A two-electron InN quantum dot in a magnetic field

Two electrons move in a continuous plane with ħω₀ = 5 meV of parabolic confinement and a perpendicular field of 8 T. InN is modelled by one band with m* = 0.07, dielectric constant 15 and |g*| = 1.7, taking 1 hartree = 27211.4 meV and μ_B = 0.057884 meV/T as exact. Is the ground state a singlet or a triplet?

Bounds on ε, on energies and on the fields at which levels change order are rounded outwards (lower ones down, upper ones up). Percentages come from the printed bounds.

In meV, ½ħω_c = 0.057884 × 8/0.07 = 6.61531, ħω = √(5² + 6.61531²) = 8.29231, and the effective hartree is 27211.4 × 0.07/15² = 8.46577. So the relative motion is p² + r²/4 + λ/r with λ = √(8.46577/8.29231) = 1.01040. If λ/r raises its lowest level of angular momentum m by ε, the energy is 8.29231(2 + m + ε) − 6.61531m, less 1.7 × 0.057884 × 8 = 0.78722 for the triplets of odd m. Only m ≥ 0 can win.

In the free state, Bazley gives ε ≥ min(λ/⟨r⟩, 2), and first order ε ≤ λ⟨r⟩/(2m + 1). The tangent 1/r ≥ 3/2a − r²/2a³ leaves an oscillator.
m | ⟨r⟩ | Bazley | a | tangent | first order
0 | √(π/2) | 0.806 | 1.6 | 0.9473 + 1(√0.5066 − 1), so 0.659 | 1.267
1 | (3/2)√(π/2) | 0.537 | 2.1 | 0.7217 + 2(√0.7818 − 1), so 0.490 | 0.634
2 | (15/8)√(π/2) | 0.429 | 2.5 | 0.6062 + 3(√0.8707 − 1), so 0.405 | 0.475

Now let f be that state times n powers of r. Rayleigh–Ritz gives upper bounds, and the inner projection λ/r ≥ λ|g⟩⟨g|r|g⟩⁻¹⟨g|, on the functions g = (free Hamiltonian − energy)f, gives lower ones.
m | at λ = 0 | simple bounds | n = 8
0 | 16.585 | [23.268, 27.091] | [24.94742, 24.94743]
1 | 17.474 | [21.927, 22.732] | [22.46979, 22.46980]
2 | 19.939 | [23.496, 23.878] | [23.78592, 23.78593]
The tangent at a = 2.9 puts m = 3 above 23.758 even with the Zeeman term, and rises by about 1.3 for each further m. So the ground state is the m = 1 triplet, with the m = 2 singlet 1.31612 to 1.31614 meV higher. The simple bounds already decide among the listed m.

The first five m have these energies at other fields, where a higher m may lie lower.
B (T) | ħω | λ | m = 0 | m = 1 | m = 2 | m = 3 | m = 4
0 | √(25 + 0²) = 5.000 | 1.301 | [16.179, 16.180] | [18.827, 18.828] | [22.968, 22.969] | [27.502, 27.503] | [32.202, 32.203]
2 | √(25 + 1.654²) = 5.266 | 1.268 | [16.909, 16.910] | [17.882, 17.883] | [20.806, 20.807] | [23.743, 23.744] | [27.244, 27.245]
4 | √(25 + 3.308²) = 5.995 | 1.188 | [18.883, 18.884] | [18.496, 18.497] | [20.623, 20.624] | [22.403, 22.404] | [25.153, 25.154]
12 | √(25 + 9.923²) = 11.11 | 0.8729 | [32.154, 32.155] | [28.050, 28.051] | [29.067, 29.068] | [28.360, 28.361] | [30.273, 30.274]
16 | √(25 + 13.231²) = 14.144 | 0.7737 | [39.712, 39.713] | [34.223, 34.224] | [35.165, 35.166] | [33.692, 33.693] | [35.663, 35.664]
24 | √(25 + 19.846²) = 20.466 | 0.6432 | [55.047, 55.048] | [47.176, 47.177] | [48.267, 48.268] | [45.540, 45.541] | [47.896, 47.897]

These selected pairs of levels provably change order:
m | n | between (T) | width/upper end | time
0 and 1 | 2 | 3.380 and 3.402 | 0.65% | 0.35 s
0 and 1 | 3 | 3.38913 and 3.38974 | 0.018% | 0.32 s
0 and 1 | 4 | 3.38934 and 3.38938 | 0.0012% | 0.32 s
0 and 1 | 6 | 3.38935 and 3.38936 | 0.00030% | 0.33 s
1 and 3 | 8 | 13.31239 and 13.31240 | 7.5×10⁻⁵% | 0.37 s